Inner projections for two particles on a 3-sphere, with Rydberg-dressed repulsion

Two spin-½ fermions on the surface of a 3-sphere in ℝ⁴ have H = −½(∇₁² + ∇₂²) + V, with V = 8/(1 + r⁶) along the chord r, for unit radius. E is the lowest level of symmetry ³P°, whose states are functions of r times z₁ − z₂.

Bounds are rounded outwards (lower ones down, upper ones up). Gaps come from the printed numbers.

Write the state as f(r) times the free state with orbital momenta 0 and 1. On f, H = 3/2 + K + V, and means ⟨…⟩ have the weight r⁴(4 − r²)^(1/2) on [0, 2]. Here Krᵏ = ¼k(k + 6) rᵏ − k(k + 3) rᵏ⁻², so Kr² = −10 + 4r² and Kr³ = −18r + (27/4)r³. Its levels are 0, 4, 10, … ⟨Krᵏ⟩ = 0 and ⟨r⟩ = μ = (512/105)/π ≈ 1.552140 give ⟨r²⟩ = 5/2, ⟨r³⟩ = (8/3)μ, ⟨r⁴⟩ = 7, ⟨r⁵⟩ = (256/33)μ, ⟨r⁶⟩ = 21, ⟨r⁷⟩ = (10240/429)μ, ⟨r⁸⟩ = 66, ⟨r⁹⟩ = (32768/429)μ, ⟨r¹⁰⟩ = 429/2, ⟨r¹¹⟩ = (1835008/7293)μ and ⟨r¹²⟩ = 715.

Schwarz's inequality gives V ≥ |g⟩⟨g|/⟨g²/V⟩ for any g. Choosing g = (K − ε)f makes this weaker repulsion solvable: it lifts as many of K's levels above ε as the quadratic form G = ⟨fg⟩ + ⟨g²/V⟩ has negative directions. Try f = 1, with Kf = 0 and 1/V = (1 + r⁶)/8:
⟨(1 + r⁶)f²⟩ = ⟨1 + r⁶⟩ = 1 + 21 = 22.
So G = (11/4)ε² − ε, negative from 0 to 0.364. Hence E − 3/2 ≥ 0.363.

At ε = 0.749, one level must be lifted:
f = 1 + 2.5r² − 0.65r³
g = −25.749 + 11.7r + 8.1275r² − 3.90065r³
⟨fg⟩ ≈ −12.7929
⟨g²/V⟩ ≈ 12.7854.
G ≈ −0.0075 < 0, so E − 3/2 ≥ 0.749. Bazley's projection on 1, 2, 4, 8 and 16 of K's eigenfunctions gives 0.363, 0.664, 0.7515, 0.754020 and 0.754060663.

Building f from the first n of 1, r², r³, …, with Rayleigh–Ritz in the same, encloses E − 3/2. Gaps are relative to V's shift of this level, about 0.754.
n | lower | upper | gap | time
2 | 0.66 | 0.77 | 15% | 10 ms
3 | 0.7494 | 0.7547 | 0.70% | 10 ms
4 | 0.7497 | 0.7545 | 0.64% | 20 ms
6 | 0.75369 | 0.75408 | 0.052% | 20 ms
8 | 0.754028 | 0.754062 | 0.0045% | 40 ms
12 | 0.75406029 | 0.75406068 | 5.2×10⁻⁵% | 90 ms
16 | 0.754060662 | 0.754060673 | 1.5×10⁻⁶% | 0.13 s
So, with Bazley's lower bound, 2.254060663 ≤ E ≤ 2.254060673.